⁹⁰Zr in the f5/2–p3/2–p1/2–g9/2 shell model with a Gaussian force, spin 2

⁹⁰Zr is modelled as twelve protons outside an inert ⁷⁸Ni core, in the finite basis of the orbits 0f5/2, 1p3/2, 1p1/2 and 0g9/2 at ε = 0, 1.1, 2.5 and 4 MeV. They interact only through the force v exp(−r₁₂²/(0.8 b)²), for oscillator orbitals of length b, with v = −40 MeV in spin singlets and 8 MeV in triplets. Bound E, the lowest of the 3,510 levels with spin I = 2 and either parity.

Bounds are rounded outwards (lower ones down, upper ones up). Gaps come from the printed numbers, and each set of other percentages is rounded to sum to 100%, counting any unlisted rest.

Some diagonal elements of the interaction V, in MeV:
p3/2–p3/2, J = 0, 2: −1.52, −0.36
p3/2–p1/2, J = 1, 2: 0.15, −0.87
p3/2–g9/2, J = 3…6: −0.72, 0.01, −0.25, 0.10
p1/2–p1/2, J = 0: −0.69
p1/2–g9/2, J = 4, 5: 0.08, −0.39
g9/2–g9/2, J = 0, 2, 4, 6, 8: −1.48, −0.50, −0.24, −0.14, −0.08
Between J = 0 pairs in f5/2, p3/2, p1/2, g9/2, V ≈ [−1.25, −0.61, −0.39, −1.53; −0.61, −1.52, −1.18, −0.73; −0.39, −1.18, −0.69, −0.55; −1.53, −0.73, −0.55, −1.48].

Average over all determinants of (f5/2)⁶ (p3/2)⁴ (p1/2)². Pair counts times means of the unrounded V are 15·(−0.286) for f5/2–f5/2, 24·(−0.191) for f5/2–p3/2, 12·(−0.171) for f5/2–p1/2, 6·(−0.555) for p3/2–p3/2, 8·(−0.490) for p3/2–p1/2 and 1·(−0.686) for p1/2–p1/2. With Σε = 9.4, this centroid, taken without regard to spin, is −9.46.

H is the sum over 66 pairs of V + (ε₁ + ε₂)/11, whose lowest eigenvalues are at least −3.483 (J = 0⁺), −1.569 (J = 2⁺), −1.168 (J = 0⁺) and −0.763 (J = 7⁻). So E ≥ 66·(−3.483) ≥ −229.88. By Yang's bound one pair state holds at most 12·12/(2·22) = 36/11 pairs, so filling the multiplets gives E ≥ (36/11)·(−3.483) + (180/11)·(−1.569) + (36/11)·(−1.168) + (474/11)·(−0.763) ≥ −73.78.

Minimizing ⟨H⟩ over two-body density matrices that obey necessary conditions gives a lower bound. Coupled to good angular momentum, the matrix has 65 entries, with ⟨I²⟩ = 6 (which fixes the spin only on average). D, Q and G require ⟨O†O⟩ ≥ 0 for O = aa, a†a† and a†a, and T1 and T2 require ⟨O†O + OO†⟩ ≥ 0 for a†a†a† and a†a†a, in blocks labelled by the rank and parity of O. Where a row's optimum clearly violates a block not yet imposed, one is named.
conditions | blocks, largest size | E ≥ | gap | violated eigenvalue | time
D | 13, 6 | −163.19 | 4107% | G(1⁺): −9.9 | 30 ms
DQ | 26, 6 | −94.33 | 2304% | G(1⁺): −4.0 | 50 ms
DG | 29, 9 | −11.09 | 125% | Q(0⁺): −0.074 | 70 ms
DQG | 42, 9 | −10.94 | 121% | T2(3/2⁺): −0.051 | 80 ms
+T1 | 63, 16 | −10.67 | 114% | T2(5/2⁻): −0.016 | 0.2 s
+T2 | 88, 50 | −10.45 | 108% | – | 0.9 s
From above, diagonalization in the better parity sector (22,385 states, 2 s) gives −6.32. So −10.45 ≤ E ≤ −6.32 MeV, with the lower bound from the +T2 row, whose own certificate isn't printed. Gaps to that upper bound are shares of 3.82 MeV, the depth of V's lowest eigenvalue.

In the trial state, the DQG certificate's squares make up its gap of 4.62 MeV (G 51%, D 28%, Q 21%). Of its 16 G blocks, these matter most. Listed, from unrounded values, are the lowest eigenvalue at the DQ optimum, the MeV lost if the block is dropped, its squares' value in the trial state, and the main transitions in its leading square.
block | eigenvalue | loss | value | transitions
(1⁺) | −4.00 | 2.6 | 0.29 | 25% p3/2→p3/2, 22% f5/2→f5/2, 15% p1/2→p3/2
(2⁻) | −2.85 | 0.74 | 0.09 | 96% g9/2→f5/2
(3⁺) | −4.00 | 0.36 | 0.82 | 83% g9/2→g9/2, 9% f5/2→f5/2
(3⁻) | −2.19 | 0.20 | 0.10 | 52% g9/2→f5/2, 44% g9/2→p3/2
(4⁻) | −2.19 | 0.17 | 0.21 | 37% g9/2→f5/2, 35% g9/2→p1/2, 24% g9/2→p3/2
(5⁻) | −2.19 | 0.034 | 0.05 | 66% g9/2→f5/2, 16% g9/2→p1/2, 14% g9/2→p3/2
(2⁺) | −4.00 | 0.033 | 0.20 | 27% p1/2→f5/2, 23% p1/2→p3/2, 17% f5/2→p3/2
(5⁺) | −1.25 | 0.0092 | 0.58 | 89% g9/2→g9/2, 11% f5/2→f5/2

The orbits' occupations (uncertified), and the number of pairs in the fullest J = 0 state:
optimum | f5/2 | p3/2 | p1/2 | g9/2 | pairs
DQ | 3.00 | 2.00 | 1.00 | 6.00 | 26.42
DQG | 5.76 | 3.86 | 1.87 | 0.51 | 1.18
+T1 | 5.75 | 3.87 | 1.85 | 0.53 | 1.27
+T2 | 5.80 | 3.89 | 1.85 | 0.46 | 1.20
diagonalization | 5.72 | 3.45 | 0.65 | 2.17 | 1.22

The lowest level of each of these spins, with the same H, has these two lower bounds and upper bound:
I | DQG | +T2 | E ≤
0 | −11.04 | −10.53 | −10.50
2 | −10.94 | −10.45 | −6.32
4 | −10.57 | −9.98 | −7.25
6 | −9.96 | −9.17 | −6.09
8 | −9.09 | −8.04 | −5.74
10 | −7.96 | −6.57 | −4.03
Above the I = 0 level, I = 4 lies at 0.52 to 3.28, I = 2 lies at 0.05 to 4.21 and I = 6 lies at 1.33 to 4.44 MeV, and I = 8 and 10 lie above it too. A mixture of the I = 0 and 10 trial states has the same ⟨I²⟩ as I = 2 and an energy of at most −10.14, so no further positivity condition could lift that spin's bound above that energy.